Casimir inequalities for the spin-(½, 1, 1, ½) Heisenberg checkerboard ladder

Each cell n ∈ ℤ has spins aₙ, bₙ, cₙ and dₙ of lengths ½, 1, 1 and ½ (ħ = 1), and

H = Σₙ [aₙ·cₙ + bₙ·dₙ + cₙ·aₙ₊₁ + dₙ·bₙ₊₁ + aₙ·bₙ + cₙ·dₙ + aₙ·dₙ + bₙ·cₙ].

Bound the ground-state energy per cell, e, in exact rationals by adding angular momenta.

Bounds and percentage ranges are rounded outwards (lower ends down, upper ends up), but a fraction's decimal after ≈ is rounded to the nearest. The gap and percentages come from the printed bounds.

Averaged over n, let x = ⟨aₙ·cₙ + bₙ·dₙ⟩/2, y = ⟨cₙ·aₙ₊₁ + dₙ·bₙ₊₁⟩/2, z = ⟨aₙ·bₙ + cₙ·dₙ⟩/2, u = ⟨aₙ·dₙ⟩ and v = ⟨bₙ·cₙ⟩, so that e = 2x + 2y + 2z + u + v. A block here is two groups of spins, with one coupling inside each and one between them. The pairs in a group of total length A add up to [A(A + 1) − Σs(s + 1)]/2, and groups of lengths A ≥ B have a scalar product in [−B(A + 1), AB]. A block's lowest level, averaged over its images under the lattice's symmetries, is a linear inequality on the means, and a linear program combines these.

Single bonds give x ≥ −1, y ≥ −1, z ≥ −1, u ≥ −3/4 and v ≥ −2, so e ≥ −2 − 2 − 2 − 3/4 − 2 = −35/4 = −8.75.

Blocks of three spins:
- d₁·(b₁ + b₂) ≥ −½×(2 + 1), so x + y ≥ −3/2 (the last optimum had −2).
- With a₁ + d₁ of length 0 or 1, b₁·(a₁ + d₁) + 2 a₁·d₁ is at least 0 − 3/2 = −3/2 or −2 + 1/2 = −3/2, so x + z + 2u ≥ −3/2 (was −7/2).
- (a₁ + b₁ + c₁)² ≥ 3/4 (spin ½ or more) puts its three pairs' sum at or above (3/4 − 3/4 − 2×2)/2, so x + z + v ≥ −2 (was −4).
- d₁·(c₁ + b₂) ≥ −½×(2 + 1), so y + z ≥ −3/2 (was −2).
Then e = (1/2)(x + y) + (1/2)(x + z + 2u) + (x + z + v) + y + (1/2)(y + z) ≥ −3/4 − 3/4 − 2 − 1 − 3/4 = −21/4 = −5.25. An optimal point is x = −1/2, y = −1, z = −1/2, u = −1/4, v = −1.

Blocks of four spins:
- With a₁ + c₁ + d₁ of length 0, 1 or 2, b₁·(a₁ + c₁ + d₁) + 2 (a₁·c₁ + a₁·d₁ + c₁·d₁) is at least 0 − 7/2 = −7/2, −2 − 3/2 = −7/2 or −3 + 5/2 = −1/2, so 3x + 3z + 2u + v ≥ −7/2 (was −9/2).
Then e = (1/2)(3x + 3z + 2u + v) + (1/2)(x + z + v) + 2y ≥ −7/4 − 1 − 2 = −19/4 = −4.75. An optimal point is x = 0, y = −1, z = −1/2, u = −1/4, v = −3/2. Such blocks of five or six gain nothing in x, y, z, u and v alone.

Bring in the uncoupled p = ⟨cₙ·bₙ₊₁⟩, q = ⟨bₙ·bₙ₊₁ + cₙ·cₙ₊₁⟩/2 and r = ⟨aₙ·bₙ₊₁ + cₙ·dₙ₊₁⟩/2, which must cancel in the end:
- With a₁ + b₁ + c₁ + b₂ of length ½, 3/2, 5/2 or 7/2, 5 d₁·(a₁ + b₁ + c₁ + b₂) + a₁·b₁ + a₁·c₁ + a₁·b₂ + b₁·c₁ + b₁·b₂ + c₁·b₂ is at least −15/4 − 3 = −27/4, −25/4 − 3/2 = −31/4, −35/4 + 1 = −31/4 or −45/4 + 9/2 = −27/4, so 6x + 5y + 6z + 5u + v + p + q + r ≥ −31/4.
- With b₁ + c₁ + b₂ of length 0, 1, 2 or 3, 4 d₁·(b₁ + c₁ + b₂) + b₁·c₁ + b₁·b₂ + c₁·b₂ is at least 0 − 3 = −3, −4 − 2 = −6, −6 + 0 = −6 or −8 + 3 = −5, so 4x + 4y + 4z + v + p + q ≥ −6.
- With a₁ + b₁ + c₁ of length ½, 3/2 or 5/2, −3 b₂·(a₁ + b₁ + c₁) + 2 (a₁·b₁ + a₁·c₁ + b₁·c₁) is at least −3/2 − 4 = −11/2, −9/2 − 1 = −11/2 or −15/2 + 4 = −7/2, so 2x + 2z + 2v − 3p − 3q − 3r ≥ −11/2.
- c₁·(b₁ + a₂) ≥ −1×(3/2 + 1), so y + v ≥ −5/2.
- With b₁ + c₁ of length 0, 1 or 2, −b₂·(b₁ + c₁) + b₁·c₁ is at least 0 − 2 = −2, −1 − 1 = −2 or −2 + 1 = −1, so v − p − q ≥ −2.
Then e = (1/5)(6x + 5y + 6z + 5u + v + p + q + r) + (1/6)(4x + 4y + 4z + v + p + q) + (1/15)(2x + 2z + 2v − 3p − 3q − 3r) + (1/3)(y + v) + (1/6)(v − p − q) ≥ −31/20 − 1 − 11/30 − 5/6 − 1/3 = −49/12 ≈ −4.0833. An optimal point is x = 1/24, y = −5/6, z = −3/8, u = −1/12, v = −5/3, p = −1/6, q = 1/2, r = 1/6.

All two-group blocks of up to six among seven consecutive spins (ordered a₁, b₁, c₁, d₁, a₂, …), with 15 unknowns, give e ≥ −369/92 ≈ −4.0109 from 6 inequalities, a separate certificate that is not printed. The uncoupled p, q and r were picked with hindsight, by trying subsets of the means in this program's certificate.

From above, take products of blocks in which two groups at full length are coupled to their least total spin. The projection theorem gives the moments, and a bond between blocks has their product. Periods of 1 and 2 cells were searched.
- Single spins, repeated every cell: point a₁, b₁ up and c₁, d₁ down. Then x = −1/2, y = −1/2, z = 1/2, u = −1/4 and v = −1, so e ≤ −9/4 = −2.25.
- Pairs, repeated every cell: couple a₁ with d₁ to a singlet, so that ⟨a₁·d₁⟩ = −3/4; couple b₁ with c₁ to a singlet, so that ⟨b₁·c₁⟩ = −2. Then x = 0, y = 0, z = 0, u = −3/4 and v = −2, so e ≤ −11/4 = −2.75.
- Up to four spins, repeated every cell: couple d₁ + c₂ (spin 3/2) with b₂ + a₃ (spin 3/2) to a singlet, so that, for example, ⟨d₁·a₃⟩ = −5/12, ⟨b₂·c₂⟩ = −5/3 and ⟨d₁·b₂⟩ = −5/6. Then x = 0, y = −5/6, z = 0, u = 0 and v = −5/3, so e ≤ −10/3 ≈ −3.3333.

Numerically, weighted clusters of 10 spins certify e ≥ −3.766 (0.6 s for the best cluster tried), and a matrix-product state of bond dimension 32 certifies e ≤ −3.713 (1 s). The gap between the rational bounds −369/92 (from all two-group blocks) and −10/3 is 0.678, about 18% of |e| ≈ 3.713. By the numerical bounds, the rational lower bound's own error is 36 to 44% of that gap.

The matrix-product state has x = 0.121, y = −0.845, z = −0.407, u = −0.081, v = −1.370, p = 0.431, q = −0.160 and r = 0.101 (uncertified). Its excess over −49/12 is the sum of each inequality's slack times its multiplier:

inequality | slack | multiplier | product
6x + 5y + 6z + 5u + v + p + q + r ≥ −31/4 | 0.406 | 1/5 | 0.081
4x + 4y + 4z + v + p + q ≥ −6 | 0.377 | 1/6 | 0.063
2x + 2z + 2v − 3p − 3q − 3r ≥ −11/2 | 1.072 | 1/15 | 0.071
y + v ≥ −5/2 | 0.285 | 1/3 | 0.095
v − p − q ≥ −2 | 0.359 | 1/6 | 0.060

These products, from the rounded means, add up to 0.370.

With coupling J on the v bonds, e = 2x + 2y + 2z + u + Jv. Keep to coupled pairs. Other blocks then matter too:
- With b₁ + c₁ + d₁ of length ½, 3/2 or 5/2, 3 a₁·(b₁ + c₁ + d₁) + b₁·c₁ + b₁·d₁ + c₁·d₁ is at least −9/4 − 2 = −17/4, −15/4 − 1/2 = −17/4 or −21/4 + 2 = −13/4, so 4x + 4z + 3u + v ≥ −17/4.
- With a₁ + d₁ of length 0 or 1, (a₁ + d₁)·(b₁ + c₁) + 3 a₁·d₁ is at least 0 − 9/4 = −9/4 or −3 + 3/4 = −9/4, so 2x + 2z + 3u ≥ −9/4.
- d₁·(b₁ + c₁ + b₂) ≥ −½×(3 + 1), so x + y + z ≥ −2.
- d₁·(a₁ + b₂) ≥ −½×(3/2 + 1), so y + u ≥ −5/4.

J | optimal x, y, z, u, v | e ≥
0 to 1/3 | −1/2, −1, −1/2, −1/12, 0 | −49/12
1/3 to 1 | −1/2, −1, −1/2, 1/4, −1 | −15/4 − J
1 to 3 | −1/2, −1, 0, −1/4, −3/2 | −13/4 − (3/2)J
3 to 4 | −1/2, −1/2, 1/2, −3/4, −2 | −7/4 − 2J